Is there a gap in a qutrit chain with the moves 01 ↔ 10, 02 ↔ 11 and 12 ↔ 21?

Each site of an infinite chain has the states |0⟩, |1⟩, |2⟩, and H = Σhᵢ, where hᵢ acts on 2 consecutive sites as P₁ + P₂ + P₃, with orthogonal projectors on
P₁: |01⟩ + 2|10⟩
P₂: |02⟩ − 2|11⟩
P₃: 2|12⟩ − |21⟩
Bound Δ, the infimum of the positive spectrum over all finite defects and domain walls between zero-energy states.

All bounds are rounded outwards (lower ones down, upper ones up). The percentage width comes from the printed bounds, as does the percentage after “at least”, which is rounded down.

The moves conserve the count N(1) + 2N(2). Up to period 3, the repeating patterns on which no term acts are 0 and 2.

Upper bounds. H maps a finite defect in such patterns only to other shapes and positions of it, and any positive level among these is at least Δ (z is the Bloch phase per step, tried at ±1). A search of hundreds of defects for low levels gave these examples:
- …000 1 000… only hops, in steps of 1. On it 5H = 5 + 2z + 2z⁻¹. At z = −1 this is 1/5.
- …000 2 000… reaches more than 1000 shapes. Keeping 3, 10, 40, 200, 1000 of them, always adding the narrowest neighbour (widths up to 3, 10, 40, 200, 1000), and minimizing ⟨H²⟩/⟨H⟩, which ignores zero modes, gives Δ ≤ 0.106, 0.0766, 0.0766, 0.0766, 0.0766, the last at z = 1.

On 3 sites, h₁+h₂ splits the strings on which it acts into connected classes:
001 010 100 (and 2 more with this spectrum): [[1,2,0], [2,5,2], [0,2,4]]/5, eigenvalues 0, 3/5, 7/5
002 011 020 101 110 (and 1 more with this spectrum): [[1,−2,0,0,0], [−2,5,0,2,0], [0,0,1,0,−2], [0,2,0,5,2], [0,0,−2,2,8]]/5, characteristic polynomial x(625x⁴ − 2500x³ + 3150x² − 1300x + 89), eigenvalues 0, 0.0847, 0.650, 1.35, 1.92
012 021 102 111: [[5,−2,2,0], [−2,2,0,−2], [2,0,5,−2], [0,−2,−2,8]]/5, characteristic polynomial (5x² − 10x + 4)(5x² − 10x + 1), eigenvalues (5 − 2√5)/5, (5 − √5)/5, (5 + √5)/5, (5 + 2√5)/5

Lower bounds. Let εₘ be the least nonzero level of m consecutive terms with open ends. Terms more than 1 apart commute, so their products are ≥ 0, and ‖h‖ ≤ 1. Squaring the block and adding its translates, as Knabe did, then gives Δ ≥ (mεₘ − 1)/(m − 1), which no length below makes positive. More flexibly, a semidefinite program makes Σᵢⱼhᵢhⱼ/(m − |i − j|) − γΣhᵢ/m + Y⊗1 − 1⊗Y ≥ 0 on the block, where Y acts on the excited states of m − 1 terms, within each class of strings that they connect. Over all translates Y cancels and only distant products are missing, so H² ≥ γH and Δ ≥ γ.
m | largest matrix | εₘ ≥ | in the class of | unknowns in Y | γ | seconds
2 | 5 | 0.0847 | 002 | 3 | fails (≈ −0.80) | 0.01
3 | 12 | 0.0637 | 0022 | 39 | fails (≈ −0.016) | 0.02
4 | 30 | 0.0657 | 00022 | 333 | 0.0523 | 0.1
5 | 76 | 0.0660 | 000022 | 2550 | 0.0687 | 4
6 | 196 | 0.0661 | 0000022 | – | not run | 0.2

What mattered at m = 4. Each version of that inequality is limited by a worst block state (uncertified), whose products at distance 0, 1, … add up to about the best γ, in units of its energy. With Y = 0 it has 8, 27, 43, 22% of its energy on successive terms (averaged over degenerate states), whereas Y forces equal shares.
version | % of its energy in the leading parts of h | products by distance | γ
Y = 0 | P₂: 51, P₃: 31, P₁: 18 | 1.000, −1.255, 0.020, 0.0003 | none
no products beyond distance 1 | P₃: 34, P₂: 33, P₁: 33 | 1.000, −1.169 | none
full | P₂: 35, P₁: 35, P₃: 30 | 1.0000, −0.9686, 0.0201, 0.0008 | 0.0523

So 0.0687 ≤ Δ ≤ 0.0766, a width of 10% of the upper bound. The level ε₆ ≤ 0.0662, with <1, <1, 2, 22, 48, 28% of its energy on successive terms (averaged over its degenerate states), lies at least 3.6% below Δ: the ends put it inside the bulk gap.